LiH³⁺ at a bond length of 5, lowest π state: bounding the electron's mean position along the axis from both sides by a moment bootstrap

An electron moves around two fixed nuclei on the z axis: A, of charge 3, at z = −2.5, and B, of charge 1, at z = 2.5. Its distances are a from A and b from B. E is the lowest level with angular momentum 1 about the z axis. In atomic units, without the constant Coulomb energy between A and B,
  H = −∇²/2 + V, with V = −3/a − 1/b.
Take it as known from a trial state that E ≤ −1.32104. The trial state's other means are not bounds, however. The task is to bound the electron's mean position along the axis in the exact state, without a basis set.

The configurations are |a − b| ≤ 5 ≤ a + b. Let c = (a² + b² − 25)/(2ab), the cosine of the angle between the directions to A and B. The lowest state is unique and has no nodes beyond those that its symmetry forces, so it is χ times a function of a and b, where χ = x + iy. As ∇²χ = 0, ∇²(χf) = χΔf, where Δf = ∇²f + 2∇χ·∇f/χ. Then
  |∇a|² = 1, |∇b|² = 1, ∇a·∇b = c, Δa = 4/a, Δb = 4/b.
The quantity to bound is the mean of O = a²/10 − b²/10. In the trial state, which comes from a large variational calculation, this mean is about −2.429 (computed).

Let ψ be the lowest state, ⟨X⟩ the mean of X with weight |ψ|², and g = ∇ ln(ψ/χ). For any function f, ⟨f(H − E)⟩ = 0, which after integrating by parts reads
  ⟨f|g|²/2 + f(V − E) − Δf/4⟩ = 0.
For any vector field Y, integrating by parts gives
  ⟨Y·g + div Y/2⟩ = 0,
where div includes the weight |χ|², so that div(h∇v) = ∇h·∇v + hΔv. Here Y and ∇f must stay bounded near the charges, have no jumps, and grow at most like a power, so that no boundary term is left. The bootstrap keeps a few of these identities, forgets that they come from a wave function, and allows any probability distribution of the configuration and of g that satisfies them. The bound is the most extreme mean of any allowed distribution. An identity that this distribution already satisfies can't improve it alone. One that it violates may not either, if other distributions tie with it. To prove a bound, add the identities with multipliers, so that f and Y become sums. Completing the square in g gives
  ⟨f(V − E) − Δf/4 + div Y/2 − |Y|²/(2f)⟩ ≤ 0, provided that f ≥ 0.
As f ≥ 0, this stays true with E raised to −1.32104. Call the function in these brackets U. Then if O + U ≥ C everywhere, ⟨O⟩ ≥ C, and if O − U ≤ C everywhere, ⟨O⟩ ≤ C. “Proved” means that this was verified rigorously for all configurations by Bernstein subdivision. Proved bounds are rounded outwards. Limits are for ε → 0⁺, and a vanishing probability can still add to a mean that is large there. The distributions are rounded, so they meet even the kept identities only to within about 3% of their terms.

Each round scans a list of 28 simple identities (26 for the upper bound) for single additions, taking each f with its matching Y. It also looks for groups, by adding all the identities up to some degree and, if they gain, dropping the least useful in turn. It sets aside additions that gain too little, are numerically doubtful, or would bring more than 6 new identities or 14 in all. Of the rest it keeps the one with the largest estimate of ln(old gap/new gap)/(n + 1), even if another has a better bound. Here n is the number of identities added, and the gap is to the trial state's mean of O. Any other additions shown are picked afterwards, and only if their bounds are worse and don't nearly tie. The tests on the distributions also come afterwards, and play no part in the choice.

First the lower bound. Start with (1), (2) and (3):
  (1) f = 1: ⟨|g|²⟩/2 − 3⟨1/a⟩ − ⟨1/b⟩ − E = 0.
  (2) Y = ∇a: ⟨∇a·g⟩ + 2⟨1/a⟩ = 0.
  (3) Y = ∇b: ⟨∇b·g⟩ + 2⟨1/b⟩ = 0.
No bound is found with these alone, so the search first adds (4), (5) and (6):
  (4) f = b: ⟨b|g|²⟩/2 − ⟨1/b⟩ − 1 − 3⟨b/a⟩ − E⟨b⟩ = 0.
  (5) Y = b∇a: ⟨b∇a·g⟩ + 2⟨b/a⟩ + ⟨c⟩/2 = 0.
  (6) Y = b∇b: ⟨b∇b·g⟩ + 5/2 = 0.
With f = 0.15 + 4.66b and Y = (0.4 + 7b)∇a + (2.9 − 0.13b)∇b, ⟨O⟩ ≥ −2.609 is proved.
The allowed distribution with the smallest ⟨O⟩ is about this one (computed), which no wave function has:
  probability 0.853 at a = 1.22, b = 4.96 (on the side of A), with g = −1.51∇a − 0.097∇b
  probability 0.14 at a = 2.2, b = 7.2 (on the axis, on the side of A), with g = −1.51∇a − 0.058∇b
  probability 0.007 at a = 5.3, b = 0.3 (on the axis, on the side of B), with g = −1.61∇a − 1.85∇b

Round 1. Some of the candidate identities, tested on this distribution with E = −1.32104:
  (7) f = ab: ⟨ab|g|²⟩/2 − ⟨a/b⟩ − ⟨b/a⟩ − ⟨a⟩ − 3⟨b⟩ − ⟨c⟩/2 − E⟨ab⟩ = 0.
    Here the left side is 8.8 − 0.4 − 3.9 − 1.4 − 15.7 − 0.1 + 9.8 ≈ −2.9.
  (8) Y = ab∇a: ⟨ab∇a·g⟩ + 5⟨b⟩/2 + ⟨ac⟩/2 = 0.
    Here the left side is −11.4 + 13.1 + 0.2 ≈ 1.9.
  (9) Y = a∇b: ⟨a∇b·g⟩ + 2⟨a/b⟩ + ⟨c⟩/2 = 0.
    Here the left side is −0.854 + 0.753 + 0.112 ≈ 0.011.
  (10) Y = a∇a: ⟨a∇a·g⟩ + 5/2 = 0.
    Here the left side is −2.19 + 2.50 ≈ 0.31.
  (11) Y = ab∇b: ⟨ab∇b·g⟩ + 5⟨a⟩/2 + ⟨bc⟩/2 = 0.
    Here the left side is −4.72 + 3.46 + 0.70 ≈ −0.56.
  (12) f = a: ⟨a|g|²⟩/2 − ⟨1/a⟩ − 3 − ⟨a/b⟩ − E⟨a⟩ = 0.
    Here the left side is 1.81 − 0.76 − 3.00 − 0.38 + 1.83 ≈ −0.50.
Adding identities to those kept so far would give (computed):
  (9): no gain (meaning under about 1% of what is left to gain)
  (10): ⟨O⟩ ≥ −2.585
  (9), (10) and (12): ⟨O⟩ ≥ −2.566
  (7), (8) and (11): ⟨O⟩ ≥ −2.515
Keep (7), (8) and (11). Leaving one of them out would give, for example (computed):
  (7) and (8) alone: ⟨O⟩ ≥ −2.585
  (7) and (11) alone: no gain
With f = 0.198 + 3.114b + 0.007ab and Y = (0.67 + 4.6b + 0.05ab)∇a + (1.93 − 0.09b − 0.05ab)∇b, ⟨O⟩ ≥ −2.52 is proved.
The allowed distribution with the smallest ⟨O⟩ is about this one (computed), which no wave function has:
  probability 0.857 at a = 1.54, b = 4.92 (on the side of A), with g = −1.52∇a − 0.071∇b
  probability 0.14 at a = 2.2, b = 7.2 (on the axis, on the side of A), with g = −1.52∇a − 0.022∇b
  probability 0.003 at a = 5.2, b = 0.2 (on the axis, on the side of B), with g = −1.98∇a − 2.25∇b
  probability 0.15ε at a = ε, b = 5 + ε (at A), with g = −1.5∇a − 0.094∇b
  probability 0.02ε² at a = 1/ε, b = 1/ε + 5 (far away, on the axis, on the side of A), with g = −7.14∇a + 7.14∇b

Round 2. Some of the candidate identities, tested on this distribution with E = −1.32104:
  (13) Y = a²∇b: ⟨a²∇b·g⟩ + 2⟨a²/b⟩ + ⟨ac⟩ = 0.
    Here the left side is −1.85 + 1.83 + 0.46 ≈ 0.44.
  (14) Y = b²∇a: ⟨b²∇a·g⟩ + 2⟨b²/a⟩ + ⟨bc⟩ = 0.
    Here the left side is −42.9 + 41.0 + 1.4 ≈ −0.5.
  (10) as above.
    Here the left side is −2.56 + 2.50 ≈ −0.06.
  (9) as above.
    Here the left side is −0.844 + 0.778 + 0.116 ≈ 0.050.
Adding identities to those kept so far would give (computed):
  (13): ⟨O⟩ ≥ −2.510
  (14): ⟨O⟩ ≥ −2.474
  (10): ⟨O⟩ ≥ −2.513
  (9): ⟨O⟩ ≥ −2.506
Keep (14). With f = 1.081 + 2.98b + 0.003ab and Y = (1.23 + 5.3b + 0.06ab − 0.15b²)∇a + (2.039 − 0.3b + 0.086ab)∇b, ⟨O⟩ ≥ −2.476 is proved.

Round 3. Some of the candidate identities:
  (15) Y = b²∇b: ⟨b²∇b·g⟩ + 3⟨b⟩ = 0.
Adding identities to those kept so far would give (computed):
  (15): ⟨O⟩ ≥ −2.471
  (10) and (12): ⟨O⟩ ≥ −2.452
Keep (10) and (12). Leaving one of them out would give, for example (computed):
  (10) alone: ⟨O⟩ ≥ −2.471
  (12) alone: ⟨O⟩ ≥ −2.470
With f = 10.724 − 2.14a + 2.645b + 0.2583ab and Y = (14.2 − 3a + 5b + 0.4ab − 0.148b²)∇a + (2.393 − 0.366b + 0.12ab)∇b, ⟨O⟩ ≥ −2.454 is proved.
The allowed distribution with the smallest ⟨O⟩ is about this one (computed), which no wave function has:
  probability 0.818 at a = 1.55, b = 4.88 (on the side of A), with g = −1.5∇a − 0.068∇b
  probability 0.16 at a = 2, b = 7 (on the axis, on the side of A), with g = −1.45∇a − 0.053∇b
  probability 0.01 at a = 0.07, b = 5.07 (on the axis, on the side of A), with g = −1.48∇a − 0.024∇b
  probability 0.008 at a = 3, b = 2 (between A and B, on the side of B), with g = −1.53∇a − 0.21∇b
  probability 0.004 at a = 10.5, b = 5.5 (on the axis, on the side of B), with g = −1.63∇a − 0.41∇b

Round 4. Some of the candidate identities, tested on this distribution with E = −1.32104:
  (16) f = b²: ⟨b²|g|²⟩/2 − 5/2 − 3⟨b²/a⟩ − ⟨b⟩ − E⟨b²⟩ = 0.
    Here the left side is 31.5 − 2.5 − 60.5 − 5.2 + 36.6 ≈ −0.1.
  (15) as above.
    Here the left side is −16.0 + 15.6 ≈ −0.4.
  (9) as above.
    Here the left side is −0.775 + 0.651 + 0.116 ≈ −0.008.
Adding identities to those kept so far would give (computed):
  (15) and (16): ⟨O⟩ ≥ −2.4507
  (15): ⟨O⟩ ≥ −2.4515
  (9): ⟨O⟩ ≥ −2.4484
Keep (9). With f = 15.636 − 2.73a + 2.15b + 0.413ab and Y = (21.5 − 4a + 4.2b + 0.65ab − 0.13b²)∇a + (2.054 + 0.3a − 0.33b + 0.08ab)∇b, ⟨O⟩ ≥ −2.4492 is proved.

Now the upper bound. Start with (1), (2) and (3).
No bound is found with these alone, so the search first adds (13), (17) and (18):
  (17) f = a²: ⟨a²|g|²⟩/2 − 5/2 − ⟨a²/b⟩ − 3⟨a⟩ − E⟨a²⟩ = 0.
  (18) Y = a²∇a: ⟨a²∇a·g⟩ + 3⟨a⟩ = 0.
With f = 12.78 + 0.093a² and Y = (19.4 − 0.2a²)∇a + (1 + 0.3a²)∇b, ⟨O⟩ ≤ −1.99 is proved.
The allowed distribution with the largest ⟨O⟩ is about this one (computed), which no wave function has:
  probability 0.763 at a = 1.73, b = 4.58 (on the side of A), with g = −1.44∇a − 0.15∇b
  probability 0.22 at a = 0.76, b = 5.76 (on the axis, on the side of A), with g = −1.5∇a − 0.091∇b
  probability 0.017 at a = 8, b = 4 (on the side of B), with g = −0.352∇a − 1.08∇b

Round 1. Some of the candidate identities, tested on this distribution with E = −1.32104:
  (5) as above.
    Here the left side is −7.10 + 7.39 + 0.09 ≈ 0.38.
  (14) as above.
    Here the left side is −34.9 + 37.8 + 1.1 ≈ 4.0.
Adding identities to those kept so far would give (computed):
  (5): ⟨O⟩ ≤ −2.20
  (14): ⟨O⟩ ≤ −2.19
Keep (5). With f = 9.06666 + 0.06a² and Y = (9.6 + 0.8b − 0.14a²)∇a + (1.3 + 0.16a²)∇b, ⟨O⟩ ≤ −2.18 is proved.
The allowed distribution with the largest ⟨O⟩ is about this one (computed), which no wave function has:
  probability 0.555 at a = 1.46, b = 4.75 (on the side of A), with g = −1.42∇a − 0.18∇b
  probability 0.43 at a = 1.8, b = 5.46 (on the side of A), with g = −1.46∇a − 0.2∇b
  probability 0.015 at a = 9, b = 6 (on the side of B), with g = −0.22∇a − 1.02∇b
  probability 0.11ε at a = ε, b = 5 + ε (at A), with g = −1.5∇a − 0.14∇b
  probability 0.018ε at a = 5 + ε, b = ε (at B), with g = −0.577∇a − 0.502∇b

Round 2. Some of the candidate identities, tested on this distribution with E = −1.32104:
  (19) f = a²b: ⟨a²b|g|²⟩/2 − ⟨a²/b⟩ − 5⟨b⟩/2 − ⟨a²⟩ − 3⟨ab⟩ − ⟨ac⟩ − E⟨a²b⟩ = 0.
    Here the left side is 20.3 − 1.2 − 12.7 − 3.8 − 26.7 − 0.4 + 27.1 ≈ 2.6.
  (20) Y = a²b∇a: ⟨a²b∇a·g⟩ + 3⟨ab⟩ + ⟨a²c⟩/2 = 0.
    Here the left side is −27.6 + 26.7 + 0.8 ≈ −0.1.
  (15) as above.
    Here the left side is −12.7 + 15.2 ≈ 2.5.
  (7) as above.
    Here the left side is 9.6 − 0.4 − 3.7 − 1.7 − 15.2 − 0.09 + 11.7 ≈ 0.2.
  (8) as above.
    Here the left side is −12.8 + 12.7 + 0.2 ≈ 0.1.
  (11) as above.
    Here the left side is −4.92 + 4.30 + 0.49 ≈ −0.13.
  (21) Y = a²b∇b: ⟨a²b∇b·g⟩ + 5⟨a²⟩/2 + ⟨abc⟩ = 0.
    Here the left side is −15.7 + 9.5 + 2.3 ≈ −3.9.
  (12) as above.
    Here the left side is 1.86 − 0.73 − 3.00 − 0.42 + 2.27 ≈ −0.02.
  (10) as above.
    Here the left side is −2.49 + 2.50 ≈ 0.01.
  (9) as above.
    Here the left side is −0.901 + 0.850 + 0.088 ≈ 0.037.
Adding identities to those kept so far would give (computed):
  (15): ⟨O⟩ ≤ −2.212
  (7), (8) and (11): ⟨O⟩ ≤ −2.222
  (19), (20) and (21): ⟨O⟩ ≤ −2.311
  (9), (10) and (12): ⟨O⟩ ≤ −2.215
Keep (19), (20) and (21). Leaving one of them out would give, for example (computed):
  (19) and (20) alone: ⟨O⟩ ≤ −2.243
  (19) and (21) alone: ⟨O⟩ ≤ −2.210
With f = 39.51 − 0.446a² + 0.16a²b and Y = (50.77 + 1.7b − 1.3a² + 0.34a²b)∇a + (2.73 + 0.6a² − 0.09a²b)∇b, ⟨O⟩ ≤ −2.306 is proved.
The allowed distribution with the largest ⟨O⟩ is about this one (computed), which no wave function has:
  probability 0.926 at a = 1.64, b = 5.2 (on the side of A), with g = −1.5∇a − 0.076∇b
  probability 0.028 at a = 1.75, b = 3.25 (between A and B, on the side of A), with g = −1.4∇a − 0.092∇b
  probability 0.026 at a = 0.15, b = 4.85 (between A and B, on the side of A), with g = −1.49∇a − 0.069∇b
  probability 0.014 at a = 6.4, b = 6 (on the side of B), with g = −1.51∇a − 0.086∇b
  probability 0.004 at a = 4.4, b = 0.6 (between A and B, on the side of B), with g = −0.934∇a − 0.406∇b
  probability 0.002 at a = 9.6, b = 4.6 (on the axis, on the side of B), with g = −1.25∇a − 0.3∇b

Round 3. Some of the candidate identities, tested on this distribution with E = −1.32104:
  (10) as above.
    Here the left side is −2.56 + 2.50 ≈ −0.06.
  (6) as above.
    Here the left side is −2.18 + 2.50 ≈ 0.32.
  (22) f = ab²: ⟨ab²|g|²⟩/2 − 5⟨a⟩/2 − ⟨b²/a⟩ − ⟨ab⟩ − 3⟨b²⟩ − ⟨bc⟩ − E⟨ab²⟩ = 0.
    Here the left side is 52.6 − 4.2 − 19.6 − 8.7 − 79.5 − 1.2 + 59.9 ≈ −0.7.
  (23) Y = ab²∇a: ⟨ab²∇a·g⟩ + 5⟨b²⟩/2 + ⟨abc⟩ = 0.
    Here the left side is −69.0 + 66.2 + 2.5 ≈ −0.3.
  (24) Y = ab²∇b: ⟨ab²∇b·g⟩ + 3⟨ab⟩ + ⟨b²c⟩/2 = 0.
    Here the left side is −23.6 + 26.1 + 3.2 ≈ 5.7.
Adding identities to those kept so far would give (computed):
  (10): ⟨O⟩ ≤ −2.329
  (6): ⟨O⟩ ≤ −2.320
  (22), (23) and (24): ⟨O⟩ ≤ −2.387
Keep (22), (23) and (24). Leaving one of them out would give, for example (computed):
  (22) and (23) alone: ⟨O⟩ ≤ −2.380
  (22) and (24) alone: ⟨O⟩ ≤ −2.344
With f = 28.223 − 0.234a² + 0.172a²b − 0.096ab² and Y = (39.15 + 0.4b − 0.9a² + 0.34a²b − 0.13ab²)∇a + (1.65 + 0.58a² − 0.113a²b + 0.006ab²)∇b, ⟨O⟩ ≤ −2.384 is proved.
The allowed distribution with the largest ⟨O⟩ is about this one (computed), which no wave function has:
  probability 0.473 at a = 0.93, b = 5.13 (on the side of A), with g = −1.47∇a − 0.068∇b
  probability 0.25 at a = 2.63, b = 5.72 (on the side of A), with g = −1.49∇a − 0.068∇b
  probability 0.16 at a = 1.98, b = 4.67 (on the side of A), with g = −1.45∇a − 0.08∇b
  probability 0.069 at a = 2, b = 3 (between A and B, on the side of A), with g = −1.39∇a − 0.099∇b
  probability 0.048 at a = 2.3, b = 7.3 (on the axis, on the side of A), with g = −1.58∇a − 0.05∇b

Round 4. Some of the candidate identities, tested on this distribution with E = −1.32104:
  (10) as above.
    Here the left side is −2.47 + 2.50 ≈ 0.03.
  (9) as above.
    Here the left side is −0.744 + 0.659 + 0.108 ≈ 0.023.
Adding identities to those kept so far would give (computed):
  (10): ⟨O⟩ ≤ −2.395
  (9): ⟨O⟩ ≤ −2.396
Keep (9). With f = 42.302 − 0.414a² + 0.231a²b − 0.1ab² and Y = (62.55 − 0.06b − 1.4a² + 0.46a²b − 0.13ab²)∇a + (1.12 + 0.9a + 0.615a² − 0.125a²b + 0.007ab²)∇b, ⟨O⟩ ≤ −2.394 is proved.

Together, −2.4492 ≤ ⟨O⟩ ≤ −2.394.